A particle in a polyomino of 16 squares with two partitions

A B C D E ·
F G H I J ·
K L M N O P

A to P are unit squares. Walls of zero thickness stand between F and G and between L and M. Bound the lowest eigenvalue λ of the continuum −∇² in the lettered region, with ψ = 0 on its walls. Which shared edges matter most to the lower bound?

Bounds are rounded outwards (lower ones down, upper ones up). Gaps and losses come from the printed bounds.

Enlarging the region lowers λ, so the enclosing 6×3 box gives λ ≥ π²(1/36 + 1/9) ≥ 1.370. Rounding it into a disc of the same area 16 also lowers it (Faber–Krahn), so λ ≥ 2.4048²π/16 ≥ 1.135. Along a wall-to-wall chord of length ℓ, the kinetic energy is at least π²/ℓ² per unit probability. Summed over the axis-parallel chords through a point, 1/ℓ² is 1/25 + 1/9 = 34/225 in A, B, C, D and E; 1/16 + 1/9 = 25/144 in G, H, I, J, M, N and O; 1/9 + 1/4 = 13/36 in K and L; 1/16 + 1 = 17/16 in P; 1/9 + 1 = 10/9 in F. So λ ≥ 34π²/225 ≥ 1.491.

The inscribed 3×3 rectangle CDEHIJMNO gives λ ≤ 2π²/9 ≤ 2.194. A better trial state mixes the normalized ground states of two rectangles, each extended by zero: u₁ on CDEHIJMNO (3×3, level 2.194) and u₂ on BCDEGHIJ (4×2, level 3.085). Where they overlap, (∫uᵢuⱼ, ∫∇uᵢ·∇uⱼ) is (0.722, 1.24) for u₁u₂. These are rounded to the safe side, and ψ = 10u₁ + 3u₂ has ∫ψ² ≥ 152.32 and ∫|∇ψ|² ≤ 321.565, so λ ≤ 2.112.

Hersch's method gives each shared edge its own number p, and adds p∫ψ² over that edge to the energy on one side and −p∫ψ² on the other, which changes nothing in total. Each square then separates into intervals with these Robin coefficients at their ends (∞ at walls), and λ is at least the lowest square's level. The table gives each interval's two coefficients and its ground state, with rounded constants and coordinates measured within the square, and adds up the exact levels, each rounded down.

square | x ends: ground state | y ends: ground state | level ≥
A | (∞, −2.05): sinh(1.97x) | (2.58, ∞): sin(2.39(1−y)) | −3.890 + 5.729 = 1.839
B | (2.05, −0.74): sinh(0.380x + 0.19) | (−0.24, ∞): sin(1.40(1−y)) | −0.145 + 1.963 = 1.818
C | (0.74, −0.06): cos(0.717x − 0.80) | (−0.52, ∞): sin(1.14(1−y)) | 0.514 + 1.309 = 1.823
D | (0.06, 0.74): cos(0.812x − 0.074) | (−0.58, ∞): sin(1.08(1−y)) | 0.660 + 1.159 = 1.819
E | (−0.74, ∞): sin(0.861(1−x)) | (−0.61, ∞): sin(1.04(1−y)) | 0.740 + 1.082 = 1.822
F | (∞, ∞): sin(πx) | (−2.45, −2.58): cosh(2.84y − 1.3) | 9.869 − 8.041 = 1.828
G | (∞, −0.88): sin(0.593x) | (1.95, 0.24): sin(1.21y + 0.56) | 0.351 + 1.466 = 1.817
H | (0.88, −0.17): cos(0.671x − 0.92) | (1.09, 0.52): cos(1.17y − 0.75) | 0.450 + 1.366 = 1.816
I | (0.17, 0.67): cos(0.858x − 0.20) | (0.61, 0.58): cos(1.04y − 0.53) | 0.736 + 1.080 = 1.816
J | (−0.67, ∞): sin(0.963(1−x)) | (0.39, 0.61): cos(0.956y − 0.39) | 0.927 + 0.913 = 1.840
K | (∞, −2.03): sinh(1.95x) | (∞, 2.45): sin(2.37y) | −3.800 + 5.627 = 1.827
L | (2.03, ∞): sin(2.29(1−x)) | (∞, −1.95): sinh(1.86y) | 5.267 − 3.450 = 1.817
M | (∞, −0.18): sin(1.45x) | (∞, −1.09): sinh(0.524y) | 2.093 − 0.275 = 1.818
N | (0.18, 0.65): cos(0.856x − 0.21) | (∞, −0.61): sin(1.04y) | 0.733 + 1.082 = 1.815
O | (−0.65, 2.85): sin(0.446(1−x) + 0.16) | (∞, −0.39): sin(1.27y) | 0.199 + 1.622 = 1.821
P | (−2.85, ∞): sinh(2.83(1−x)) | (∞, ∞): sin(πy) | −8.011 + 9.869 = 1.858

Hence λ ≥ 1.815, set by N. Subdividing tightens this. Each row below uses the optimal p on its grid for the lower bound, and Rayleigh–Ritz with piecewise biquadratic functions for the upper one. Graded parts grow as 1:3:5:… from both ends.

parts per side | numbers p | functions | lower | upper | gap/upper | time
1 | 21 | 42 | 1.820 | 1.931 | 5.7% | 20 ms
2 equal | 106 | 212 | 1.853 | 1.915 | 3.2% | 40 ms
4 equal | 468 | 936 | 1.875 | 1.908 | 1.7% | 60 ms
8 equal | 1960 | 3920 | 1.888 | 1.905 | 0.89% | 0.2 s
8 graded | 1960 | 3920 | 1.8949 | 1.9022 | 0.38% | 0.2 s
16 graded | 8016 | 16032 | 1.8992 | 1.9015 | 0.12% | 1.2 s

The certificate's 1.815 closes 79% of the gap between the chords' 1.491 and the upper bound 1.9015.

The undivided squares give 1.820 with optimal p. Here one edge at a time is held at p = 0, a plain Neumann cut, and the others are re-optimized.

edge | size of its best p | λ ≥ | loss
H–M | 1.09 | 1.620 | 0.200
G–H | 0.88 | 1.686 | 0.134
I–J | 0.68 | 1.696 | 0.124
I–N | 0.61 | 1.702 | 0.118
D–I | 0.58 | 1.709 | 0.111
C–H | 0.52 | 1.738 | 0.082
G–L | 1.95 | 1.751 | 0.069
O–P | 2.86 | 1.780 | 0.040
D–E | 0.74 | 1.784 | 0.036
B–C | 0.74 | 1.787 | 0.033
N–O | 0.65 | 1.789 | 0.031
A–B | 2.06 | 1.795 | 0.025
E–J | 0.61 | 1.796 | 0.024
H–I | 0.17 | 1.804 | 0.016

No other edge costs more than the last row. The largest p, 2.86 at O–P, isn't the most needed: its two squares hold 2.9% of the best trial state, and those of H–M hold 24%.